Ground-state phase diagram of the hard-core lattice gas on the maple-leaf lattice

The infinite maple-leaf lattice consists of the integer points (x, y) with x + 3y not divisible by 7, with metric R² = x² + xy + y². Each site has an occupation n = 0 or 1, and H = Σ V nᵢnⱼ − Σ μ nᵢ, counting each pair once, with couplings labelled by symmetry class. No two particles may form a pair of class 1, 1′ or 1″.

class | R² | example | pairs per site
1 | 1 | (1,0) to (2,0) | 1
1′ | 1 | (1,0) to (0,1) | 1
1″ | 1 | (0,1) to (1,1) | 1/2
2′ | 3 | (2,0) to (0,1) | 1
2″ | 3 | (1,0) to (0,2) | 1/2

Bound the ground-state energy per site, E₀, for all real V₂′, V₂″ and μ.

With spatial averages θ = ⟨n⟩ and P = ⟨nᵢnⱼ⟩, the energy per site is E = −μθ + V₂′P₂′ + (1/2)V₂″P₂″. An inequality that holds in every state of a small cluster can be averaged over all the cluster's symmetry images. That makes it a linear constraint on these moments in any configuration, periodic or not. Below, a, b, c, … are the values on a cluster's sites, in order, and brackets give the classes of their pairs.

On the pair a (2,0), b (0,1) [in class 2′], L₁ = ⟨a(1−b)⟩ = θ − P₂′ ≥ 0.
On (1,0), (0,2) [in class 2″], L₂ = ⟨b(1−a)⟩ = θ − P₂″ ≥ 0.
On the rhombus a (1,0), b (0,1), c (1,1), d (0,2) [ab, ac, bc, bd, cd excluded; ad in class 2″], the integer N = a+b+c+d has ⟨N⟩ = 4θ and ⟨N²⟩ = 4θ + 2P₂″, so (N−1)(N−2) ≥ 0 gives L₃ = 1 − 4θ + P₂″ ≥ 0.
On the rhombus a (1,0), b (2,0), c (0,1), d (1,1) [ab, ac, ad, bd, cd excluded; bc in 2′], N = a+b+c+d has ⟨N⟩ = 4θ and ⟨N²⟩ = 4θ + 2P₂′, so (N−1)(N−2) ≥ 0 gives L₄ = 1 − 4θ + P₂′ ≥ 0.
On a (0,−2), b (1,−2), c (2,−2), d (−1,−1), e (0,−1), f (1,−1), g (2,−1), k (−2,0), l (−1,0), m (1,0), o (2,0), p (−2,1), r (−1,1), s (0,1), t (1,1), u (−2,2), v (−1,2), w (0,2), add these lines, whose means follow the arrows:
  −(a + c + k + o + u + w) − 2(b + d + e + f + g + l + m + p + r + s + t + v) → −30θ
  2(af + cm + ek + lu + os + rw) + bd + bg + dp + gt + pv + tv → 18P₂′
  −(al + ce + fo + kr + mw + su) → −6P₂″
Over 1,103 allowed states the least sum is −8, so L₅ = 4 − 15θ + 9P₂′ − 3P₂″ ≥ 0.

These, with the obvious P₂′ ≥ 0 and P₂″ ≥ 0, enclose a polytope with 7 vertices. As E is linear, its least value at a vertex bounds E₀ from below.

vertex | k with Lₖ = 0 | θ | P₂′ | P₂″ | E
I | 1, 2 | 0 | 0 | 0 | 0
II | 1, 2, 3, 4 | 1/3 | 1/3 | 1/3 | (2V₂′ + V₂″ − 2μ)/6
III | 2, 5 | 2/9 | 0 | 2/9 | (V₂″ − 2μ)/9
IV | 1, 3 | 1/4 | 1/4 | 0 | (V₂′ − μ)/4
V | 4, 5 | 1/4 | 0 | 1/12 | (V₂″ − 6μ)/24
VI | 3, 4 | 1/4 | 0 | 0 | −μ/4
VII | 2, 4, 5 | 5/18 | 1/9 | 5/18 | (4V₂′ + 5V₂″ − 10μ)/36

Periodic structures realize these:
I: the empty lattice.
II: particles only where x − y ≡ 0 mod 3 (18-site cell).
III: particles only where 2x − y ≡ 1, 6, 12, 16 mod 21 (18-site cell).
IV: particles only at (0,−1), (2,0), (0,1), (3,1), (5,1), (0,4), with periods (6,−2), (2,4) (24-site cell).
V: particles only where 4x + 5y ≡ 1, 9, 11, 17, 19, 27 mod 28 (24-site cell).
VI: particles only at (0,−1), (2,−1), (0,1), (2,1), (0,3), (0,5), with periods (6,−2), (2,4) (24-site cell).
VII: particles only where 3x − 5y ≡ 1, 3, 5, 16, 18, 20, 22, 31, 32, 41 mod 42 (36-site cell).

As all 7 are realized, the bound is always exact. A realized vertex is a ground state wherever no adjacent vertex (in brackets) is lower:
I: 2V₂′ + V₂″ ≥ 2μ (II), V₂″ ≥ 2μ (III), V₂′ ≥ μ (IV), μ ≤ 0 (VI).
II: 2μ ≥ 2V₂′ + V₂″ (I), μ ≥ V₂′ + 2V₂″ (IV), μ ≥ 4V₂′ + 2V₂″ (VI), 2μ ≥ 8V₂′ + V₂″ (VII).
III: 2μ ≥ V₂″ (I), 5V₂″ + 2μ ≤ 0 (V), 4V₂′ + V₂″ ≥ 2μ (VII).
IV: μ ≥ V₂′ (I), V₂′ + 2V₂″ ≥ μ (II), V₂′ ≤ 0 (VI).
V: 5V₂″ + 2μ ≥ 0 (III), V₂″ ≤ 0 (VI), 8V₂′ + 7V₂″ ≥ 2μ (VII).
VI: μ ≥ 0 (I), 4V₂′ + 2V₂″ ≥ μ (II), V₂′ ≥ 0 (IV), V₂″ ≥ 0 (V).
VII: 8V₂′ + V₂″ ≥ 2μ (II), 2μ ≥ 4V₂′ + V₂″ (III), 2μ ≥ 8V₂′ + 7V₂″ (V).

The last table starts from the box in which each moment has its own range, and admits the Lₖ by cluster size. It counts the region's vertices and those that a structure realizes. The searches whose results were kept took 0.1 s, with candidate clusters and inequalities already listed.

inequalities | vertices | realized | relative volume
none | 8 | 1 | 146
up to 2 sites | 5 | 1 | 48.6
up to 4 sites | 5 | 4 | 1.01
up to 18 sites | 7 | 7 | 1.00